BH⁵⁺ at a bond length of 1: from a local energy fitted at a few configurations to a proof

An electron moves around two fixed nuclei on the z axis: A, of charge 5, at z = −0.5, and B, of charge 1, at z = 0.5. The boron nucleus is A, not B. The electron's distances are a from A and b from B. E is the ground-state energy. In atomic units, without the constant Coulomb energy between A and B,
  H = −∇²/2 + V, with V = −5/a − 1/b.
A large variational calculation gives E ≈ −13.5041 (computed), and the continuum starts at 0. The task is to prove a lower bound without a basis set.

The configurations are |a − b| ≤ 1 ≤ a + b. Let c = (a² + b² − 1)/(2ab), the cosine of the angle between the directions to A and B. The lowest state is unique and has no nodes, so it is a function of a and b. With Δ = ∇²,
  |∇a|² = 1, |∇b|² = 1, ∇a·∇b = c, Δa = 2/a, Δb = 2/b.

The local energy of φ = exp(−S) is
  W = Hφ/φ = V + ΔS/2 − |∇S|²/2.
For any state ψ of this form, integration by parts gives ⟨ψ|H − W|ψ⟩ = ∫|∇ψ − ψ∇φ/φ|²/2 ≥ 0, so E ≥ inf W (Barta's inequality). Here S must be finite inside the region. It may have cusps, but no kink across a surface, which would add a delta function to W. It is easy to choose the coefficients that maximize the lowest W on a sample of configurations, but that proves nothing, since the optimum tends to push W down wherever it is not sampled. So minimize W numerically to find a counterexample, a simple configuration where W is lower, add it to the sample, and optimize again. The coefficients are rounded one at a time, optimizing the rest again. Rounding can lower W a little. The final bound is a round number just below inf W, and its gap to E comes from the printed numbers. Where W can diverge, the constraint is that its leading coefficient is not negative. Limits are for ε → 0⁺.

Take S = αa + βb + γ ln(1.5 − a + b) + δ ln(3 + a² + b²), for which
  ∂S/∂a = α + 2δa/(3 + a² + b²) − γ/(1.5 − a + b),
  ∂S/∂b = β + 2δb/(3 + a² + b²) + γ/(1.5 − a + b),
  ΔS = 2α/a + 2β/b + 12δ/(3 + a² + b²) − 4δa²/(3 + a² + b²)² − 4δb²/(3 + a² + b²)² − 8δabc/(3 + a² + b²)² − 2γ/(a(1.5 − a + b)) + 2γ/(b(1.5 − a + b)) − 2γ/(1.5 − a + b)² + 2γc/(1.5 − a + b)².
The last two terms of S were picked by scanning about 35 simple ones, with constants sized from the variational wave function. That scan already optimized S over all configurations, and proved E ≥ −13.528 with
  S = 5.279a − 0.323b + 0.696 ln(1.5 − a + b) + 0.17 ln(3 + a² + b²).
Here the coefficients are found again from a sample, and the known optimum's gap to E sets how finely to round, and when to stop.

Begin with a sample of typical configurations, drawn at random from the variational wave function and moved to the nearest points of a coarse grid:
  a = 0.22, b = 1.18 (on the side of A): W ≈ −23.575 + 4.5455α + 0.84746β − 1.5282γ + 1.1603δ − (0.70711α + 0.60033β − 0.043404γ + 0.3891δ)² − (0.37363β + 0.15188γ + 0.19856δ)²
  a = 0.4, b = 1 (on the side of A): W ≈ −13.5 + 2.5α + β − 0.8957γ + 1.29δ − (0.7071α + 0.1414β − 0.2694γ + 0.204δ)² − (0.6928β + 0.3299γ + 0.3331δ)²
  a = 0.12, b = 1.08 (on the side of A): W ≈ −42.593 + 8.3333α + 0.92593β − 3.0611γ + 1.2793δ − (0.70711α + 0.49323β − 0.086942γ + 0.29542δ)² − (0.50668β + 0.20597γ + 0.26178δ)²
  a = 0.2, b = 1 (on the side of A): W ≈ −26 + 5α + β − 1.91γ + 1.35δ − (0.707α + 0.0707β − 0.277γ + 0.105δ)² − (0.704β + 0.306γ + 0.348δ)²
  a = 0.02, b = 0.98 (between A and B, on the side of A): W ≈ −251.02 + 50α + 1.0204β − 20.241γ + 1.3974δ − (0.70711α − 0.70711β − 0.57488γ − 0.34277δ)²

Round 1. The best coefficients for the sample are about δ = −1.3, γ = −5, β = 2.533 and α = 2.9772, and the lowest W in it is then −13.398. That is above the computed E, so W must be lower somewhere else.
A counterexample is a = 1 + ε, b = ε (at B), where
  εW → β + 2γ − 1.
With these coefficients that is −8.5, so W → −∞. Add it to the sample.

Round 2. The best coefficients for the sample are about δ = 0.16, γ = 0.65, β = −0.2963 and α = 5.2598, and the lowest W in it is then −13.522.
A counterexample is a = ε, b = 1 + ε (at A), where
  εW → α − 2γ/5 − 5.
With these coefficients that is −0.00020, so W → −∞. Add it to the sample.

Round 3. The best coefficients for the sample are about δ = 0.16, γ = 0.65, β = −0.297 and α = 5.26, and the lowest W in it is then −13.522.
A counterexample is a = 0.99, b = 0.01 (between A and B, on the side of B), where
  W ≈ −105.05 + 1.0101α + 100β + 182.97γ + 1.3862δ − (0.70711α − 0.70711β − 2.7196γ + 0.34821δ)².
With these coefficients that is −15.20. Add it to the sample.

Round 4. The best coefficients for the sample are about δ = 0.162, γ = 0.661, β = −0.301 and α = 5.2645, and the lowest W in it is then −13.523.
A counterexample is a = 0.95, b = 0.05 (between A and B, on the side of B), where
  W ≈ −25.2632 + 1.05263α + 20β + 26.0234γ + 1.43026δ − (0.707107α − 0.707107β − 2.35702γ + 0.325939δ)².
With these coefficients that is −14.214. Add it to the sample.

Round 5. The best coefficients for the sample are about δ = 0.17, γ = 0.69, β = −0.316 and α = 5.276, and the lowest W in it is then −13.524.
A counterexample is a = 0.96, b = 0.09 (on the side of B), where
  W ≈ −16.3194 + 1.04167α + 11.1111β + 12.4387γ + 1.41553δ − (0.707107α − 0.287671β − 1.57901γ + 0.332306δ)² − (0.645945β + 1.02531γ + 0.0295875δ)².
With these coefficients that is −13.546. Add it to the sample.

Round 6. The best coefficients for the sample are about δ = 0.17, γ = 0.692, β = −0.317 and α = 5.277, and the lowest W in it is then −13.524.
A counterexample is a = 0.5, b = 1.1 (on the side of A), where
  W ≈ −10.909 + 2α + 0.90909β − 0.65141γ + 1.1522δ − (0.70711α + 0.2957β − 0.19591γ + 0.3044δ)² − (0.64231β + 0.30586γ + 0.31683δ)².
With these coefficients that is −13.532. Add it to the sample.

Round 7. The best coefficients for the sample are about δ = 0.17, γ = 0.696, β = −0.323 and α = 5.2789, and the lowest W in it is then −13.527.
No configuration is much lower now. With S = 5.2789a − 0.323b + 0.696 ln(1.5 − a + b) + 0.17 ln(3 + a² + b²), the inequality W ≥ −13.53, with its denominators cleared, was verified rigorously for all configurations by Bernstein subdivision. That proves E ≥ −13.53, which leaves a gap of 0.026 to the computed E. This bound is worse than the −13.528 that the scan had already proved. Without rounding, the lowest W in the sample could reach −13.527 (computed). So no coefficients can give more than about that, and the rest of the gap needs more terms.